Two-sided bounds on the three lowest M = 0⁺ levels of charges −1, −1, +3 with masses 2, 1, ∞ in a plane

Particles 1, 2 and 3 have charges −1, −1, +3 and masses 2, 1, ∞, and move in a continuous plane, with 1/r potentials. With ħ = 1,
H = p₁²/4 + p₂²/2 − 3/r₁ − 3/r₂ + 1/r₁₂,
where r₁ and r₂ are measured from particle 3.
The M = 0⁺ sector has angular momentum 0 and even parity under reflection. Its continuum starts at E∞ = −36, the 1s energy of the pair (1, 3). Enclose its lowest levels E₁ ≤ E₂ ≤ E₃, relative to the binding energies Bₖ = E∞ − Eₖ.

Bounds and the final ranges are rounded outwards (lower ends down, upper ends up). Gaps, shortfalls and percentages in the text come from the printed numbers, unless stated otherwise.

Dropping the repulsion. Removing the positive term 1/r₁₂ lowers every level and leaves the hydrogenic energies −9/(n₁ − ½)² − 4.5/(n₂ − ½)², of which those with both particles above 1s lie in the continuum. So E₁ ≥ −54.000 (1s1s), E₂ ≥ −38.000 (1s2s), E₃ ≥ −36.720 (1s3s) and E₄ ≥ −36.368 (1s4s). Particle 1's orbital is named first. The radial functions begin 1s ∝ exp(−12r₁), 1s ∝ exp(−6r₂), 2s ∝ (1 − 4r₂) exp(−2r₂), 3s ∝ (1 − 4.8r₂ + 2.88r₂²) exp(−1.2r₂) and 4s ∝ (1 − (36/7)r₂ + 4.41r₂² − 0.840r₂³) exp(−(6/7)r₂).

Bazley's projection. Part of the repulsion can be put back: summed over the lowest j of these states, Cauchy–Schwarz gives 1/r₁₂ ≥ Σ |m⟩(D⁻¹)ₘₙ⟨n| with Dₘₙ = ⟨m|r₁₂|n⟩. For 1s1s, 1s2s, 1s3s and 1s4s,
D ≈ [0.192, −0.0509, −0.0215, −0.0127; −0.0509, 1.17, −0.373, −0.161; −0.0215, −0.373, 3.17, −0.914; −0.0127, −0.161, −0.914, 6.17],
D⁻¹ ≈ [5.29, 0.258, 0.0744, 0.0286; 0.258, 0.910, 0.121, 0.0422; 0.0744, 0.121, 0.346, 0.0546; 0.0286, 0.0422, 0.0546, 0.171],
whose diagonal keeps 57%, 74%, 76% and 72% of their mean repulsions 9.29, 1.23, 0.458 and 0.237. Adding such a matrix, unrounded, to the j energies and diagonalizing gives the bounds below, for some of the j tried. States left out keep their energies, and are named in brackets where they set a bound.
j | up to | E₁ ≥ | E₂ ≥ | E₃ ≥ | E₄ ≥
1 | 1s1s | −48.784 | −38.000 (1s2s) | −36.720 (1s3s) | −36.368 (1s4s)
2 | 1s2s | −48.728 | −37.131 | −36.720 (1s3s) | −36.368 (1s4s)
3 | 1s3s | −48.716 | −37.112 | −36.375 | −36.368 (1s4s)
4 | 1s4s | −48.712 | −37.106 | −36.374 | −36.223 (1s5s)
5 | 1s5s | −48.710 | −37.104 | −36.373 | −36.184
9 | 1s9s | −48.707 | −37.101 | −36.371 | −36.183

Temple and Lehmann. Take the bound on E₄ as ρ = −36.183. No level lies between E₃ and ρ, so (H − E₃)(H + 36.183) ≥ 0. Any ψ with ⟨H⟩ < −36.183 and variance σ² then gives E₃ ≥ ⟨H⟩ − σ²/(−36.183 − ⟨H⟩). Temple's bound uses the third Rayleigh–Ritz function, and Lehmann's the function that maximizes the right-hand side, among
ψ = P(Ω) exp(−12r₁ − 1.4r₂) + P(Ω − 2) exp(−12r₁ − 4.1r₂) + P(Ω − 1) exp(−18r₁ − 18r₂),
where each P(n) is a polynomial of degree n in r₁, r₂, r₁₂ (absent for n < 0). In a plane 1/r isn't square-integrable, so ‖Hψ‖ is finite only if the poles cancel. P is therefore restricted so that each term has the logarithmic slopes −12 in r₁, −6 in r₂ and 4/3 in r₁₂ at every contact where it doesn't vanish. The first that qualifies is, to three digits,
(1 − 4.6r₂ + (4/3)r₁₂ − 6.13r₂r₁₂) exp(−12r₁ − 1.4r₂).
For φ = exp(−12r₁ − 1.4r₂), with θᵢ the angle at particle i,
Hφ/φ ≈ −36.98 − 2.3/r₂ + 1/r₁₂,
[H, r₁₂]φ/φ ≈ −0.75/r₁₂ + 6 cos θ₁ + 1.4 cos θ₂,
so a factor 1 + (4/3)r₁₂ cancels φ's pole at r₁₂ = 0. The table gives the Ritz upper bound, that function's variance, the two lower bounds, and the gap from Lehmann to Ritz.
Ω | terms | Ritz | σ² | Temple | Lehmann | gap/B₃ | seconds
3 | 10 | −36.17 | 6.77 | – | – | – | 0.3
4 | 31 | −36.32 | 0.259 | −38.3 | −36.46 | 0.42 | 0.6
5 | 68 | −36.3315 | 0.0199 | −36.47 | −36.3378 | 0.019 | 1
6 | 123 | −36.33220 | 0.00206 | −36.347 | −36.33310 | 0.0027 | 2
7 | 199 | −36.33225 | 1.94e-4 | −36.3336 | −36.33259 | 0.0010 | 4
8 | 299 | −36.33226 | 5.15e-5 | −36.33261 | −36.33244 | 5.4e-4 | 7
Up to Ω = 3 the Ritz value exceeds −36.183, so no lower bound is given. At Ω = 4, by the unrounded values, Lehmann gives up about 0.0040 in ⟨H⟩ to cut σ² from 0.259 to 0.0180. Interval arithmetic certifies −36.33244 ≤ E₃ ≤ −36.33226, and the upper bound gives the scale B₃ ≈ 0.3323.

Lehmann's bound on E₃ at Ω = 6, with other proved values of ρ, each rounded down, and its shortfall from the upper bound −36.33226:
level that ρ bounds, and how | ρ | E₃ ≥ | shortfall/B₃
E₄, Bazley, j = 4 | −36.223 | −36.33353 | 0.0038
E₄, as above | −36.183 | −36.33310 | 0.0025
Taking E∞ for ρ, as if no level lay between, would return −36.18, which exceeds the upper bound and is false.

Level 2. The lower bound on E₃, rounded down, now serves as ρ = −36.333, with
ψ = P(Ω) exp(−12r₁ − 2.3r₂) + P(Ω − 1) exp(−14r₁ − 14r₂). Its first term has Hφ/φ ≈ −38.645 − 1.85/r₂ + 1/r₁₂.
Ω | terms | Ritz | σ² | Temple | Lehmann | gap/B₂ | seconds
2 | 2 | −36.77 | 5.14 | −49 | −44.3 | 8.0 | 0.1
3 | 10 | −36.93 | 0.616 | −38.0 | −37.62 | 0.73 | 0.2
4 | 29 | −36.944 | 0.0653 | −37.06 | −36.993 | 0.052 | 0.3
5 | 59 | −36.9463 | 0.00894 | −36.961 | −36.9548 | 0.0090 | 0.5
6 | 102 | −36.94644 | 0.00237 | −36.9504 | −36.9488 | 0.0025 | 1
7 | 160 | −36.94644 | 9.71e-4 | −36.9481 | −36.9476 | 0.0012 | 2
8 | 235 | −36.94645 | 5.63e-4 | −36.94737 | −36.94709 | 6.8e-4 | 5
So −36.94709 ≤ E₂ ≤ −36.94645, and the upper bound gives the scale B₂ ≈ 0.9465.

What mattered for E₂. With the space at Ω = 6 restricted in one way at a time, the unrounded bounds lie this far from the unrounded Ritz value at Ω = 8, in units of B₂:
restriction | terms | Ritz above | Lehmann below
full space | 102 | 1.1e-5 | 0.0024
without exp(−14r₁ − 14r₂) | 64 | 3.6e-4 | 0.098
Lifting the cusp conditions, at the price of an infinite variance, takes the Ritz excess from 0.0018 to 4.7e-4 at Ω = 4 (55 terms), from 1.2e-4 to 3.7e-5 at Ω = 5 (91 terms) and from 1.1e-5 to 2.6e-6 at Ω = 6 (140 terms).

Level 1. The lower bound on E₂, rounded down, now serves as ρ = −36.95, with
ψ = P(Ω) exp(−12r₁ − 8.1r₂) + P(Ω − 1) exp(−16r₁ − 6r₂) + P(Ω − 1) exp(−34r₁ − 34r₂). Its first term has Hφ/φ ≈ −68.805 + 1.05/r₂ + 1/r₁₂.
Ω | terms | Ritz | σ² | Temple | Lehmann | gap/B₁ | seconds
2 | 2 | −45.2 | 35.5 | −49.6 | −48.3 | 0.32 | 0.03
3 | 12 | −45.664 | 1.08 | −45.79 | −45.748 | 0.0087 | 0.2
4 | 38 | −45.6714 | 0.124 | −45.686 | −45.6773 | 6.1e-4 | 0.3
5 | 80 | −45.67187 | 0.0182 | −45.6740 | −45.67268 | 8.4e-5 | 0.4
6 | 141 | −45.67189 | 0.00221 | −45.67215 | −45.67205 | 1.7e-5 | 1
7 | 224 | −45.671895 | 9.18e-4 | −45.67201 | −45.671957 | 6.4e-6 | 4
So −45.671957 ≤ E₁ ≤ −45.671895, and the upper bound gives the scale B₁ ≈ 9.672.

Where the slack in E₁ is. By quadrature, each range of the larger distance holds these shares of the Ritz function's probability and variance:
max(r₁, r₂) | probability at Ω = 5 | σ² at Ω = 3 | σ² at Ω = 5
below 0.02 | 0.1% | 6.9% | 14.0%
0.02 to 0.07 | 6.5% | 28.9% | 44.5%
0.07 to 0.2 | 45.5% | 41.7% | 27.6%
0.2 to 0.6 | 45.1% | 16.1% | 10.3%
above 0.6 | 2.8% | 6.4% | 3.6%

Bazley's slack. At j = 9, with an eigenvector of about 1.00 1s1s − 0.023 1s2s − 0.0064 1s3s − 0.0029 1s4s + …, the bound E₁ ≥ −48.707 falls short of the best upper bound by 0.31 B₁. By the unrounded bounds, adding the single state 2s2s recovers 0.0029% of the shortfall and 2p2p 0.062%. Adding 2s3s recovers under 0.001%. These gains needn't add, and these states together recover 0.079%.

What follows. Far out, particle 2 feels −2/r, so B = 2/ν² defines an effective quantum number ν. The last 3 columns show how far each lower bound falls short of the best upper one, divided by that level's scale.
k | Bₖ | ν | no repulsion | Bazley | Lehmann
1 | 9.671895 to 9.671957 | 0.454 to 0.455 | 0.86 | 0.31 | 6.4e-6
2 | 0.94645 to 0.94709 | 1.453 to 1.454 | 1.1 | 0.16 | 6.8e-4
3 | 0.33226 to 0.33244 | 2.452 to 2.454 | 1.2 | 0.12 | 5.4e-4